80 spins with all-to-all anisotropic exchange: bounds from sums of squares

80 spins ½ in a fully symmetric state have ferromagnetic couplings along x and antiferromagnetic ones along y, in a field (0, 0, 400). On the 81 states of S = 40, with [S_x, S_y] = iS_z,
H = −3 S_x² + S_y² − 400 S_z.
Bound the lowest eigenvalue E.

Bounds are rounded outwards (lower ones down, upper ones up). Gaps come from the printed numbers, unless stated otherwise.

A coherent state along the unit vector n has ⟨S_x²⟩ = 1580 n_x² + 20, so ⟨H⟩ = −4740 n_x² + 1580 n_y² − 16000 n_z − 40. At n = (0, 0, 1), E ≤ −16040.0. At the unrounded minimum the curvatures of ⟨H⟩/S are 163.0 and 479.0, so harmonic fluctuations would lower its −16040.00 by (√479.0 − √163.0)²/4, to −16060.79 (uncertified). With m the projection on the unrounded best n, the states m = 39 and 38 lie 321 and 644 above m = 40, and |⟨40|H|38⟩| ≈ 112. Mixing m ≥ 38 gives E ≤ −16059.06, m ≥ 36 gives E ≤ −16060.72 and m ≥ 32 gives E ≤ −16060.85.

Berezin–Lieb. H is an integral over coherent-state projectors, which resolve the identity, of a function found by S_x → 41 n_x and S_x² → 41·41.5 n_x² − 20.5. So E is at least that function's minimum on the sphere. The function is −5104.5 n_x² + 1701.5 n_y² − 16400 n_z + 41. Adding 8167.2 (n² − 1) and completing squares, E ≥ 41 − 8167.2 − 8200²/8167.2 ≥ −16359.2.

Real squares. Adding 4.94 times the Casimir S_x² + S_y² + S_z² = 1640 gives H + 8101.6 = 1.94 S_x² + 5.94 S_y² + 4.94 S_z² − 400 S_z. Completing each square, E ≥ −8101.6 − 200²/4.94 ≥ −16198.8. Equality would need the sharp values S_x = 0, S_y = 0 and S_z ≈ 40.5, against ΔS_x ΔS_y ≥ |⟨S_z⟩|/2 ≈ 20.25.

Complex squares are positive too, and bring in the commutators:
A = 1.968 S_x + 3.427 iS_y, A†A = 3.873024 S_x² + 11.744329 S_y² − 6.744336 S_z,
B = 4.968 S_z − 198.2865, B†B = 24.681024 S_z² − 1970.174664 S_z + 39317.53608225.
With 4.968 times the Casimir,
H + 8147.52 = 1.968 S_x² + 5.968 S_y² + 4.968 S_z² − 400 S_z = A†A/1.968 + B†B/4.968 + r S_y² − 198.2865²/4.968,
where r = 5.968 − 3.427²/1.968 ≈ 0.00035 > 0. So E ≥ −8147.52 − 198.2865²/4.968 ≥ −16061.68.

Diagonalization gives E ≤ −16060.8577, which is about 20.9 below the best coherent state's −16040.00. Gaps are shares of that 20.9. The ground state's unrounded moments give ⟨A†A/1.968⟩ ≈ 0.039, ⟨B†B/4.968⟩ ≈ 0.78 and ⟨r S_y²⟩ ≈ 0.0041. The best sums of squares of polynomials of degree d in the spin give these bounds, beside the (uncertified) moments of their dual solutions. Each row has its own certificate, which isn't printed, so d = 1 can beat the rounded squares above.
d | operators | E ≥ | gap | ⟨S_x²⟩ | ⟨S_y²⟩ | ⟨S_z²⟩ | ⟨S_z⟩ | time
1 | 4 | −16061.6734 | 3.9% | 34.77 | 11.46 | 1593.77 | 39.92 | 20 ms
2 | 9 | −16060.8578 | 0.00048% | 33.97 | 11.73 | 1594.30 | 39.93 | 60 ms
exact | – | −16060.8578 | – | 33.97 | 11.73 | 1594.30 | 39.93 | –

For other spins, with the linear terms multiplied by S/40, the energy, that scale and each method's gap are below. The row S = 40 uses the figures above, and the others unrounded ones.
S | E ≤ | scale | Berezin–Lieb | real squares | d = 1 | d = 2
10 | −1014.8 | 4.82 | 1538% | 705% | 16% | ≤0.01%
20 | −4030.1 | 10.2 | 1466% | 676% | 7.9% | ≤0.01%
40 | −16060.8 | 20.9 | 1427% | 660% | 3.9% | 0.00048%
80 | −64122.2 | 42.3 | 1411% | 654% | 1.9% | ≤0.01%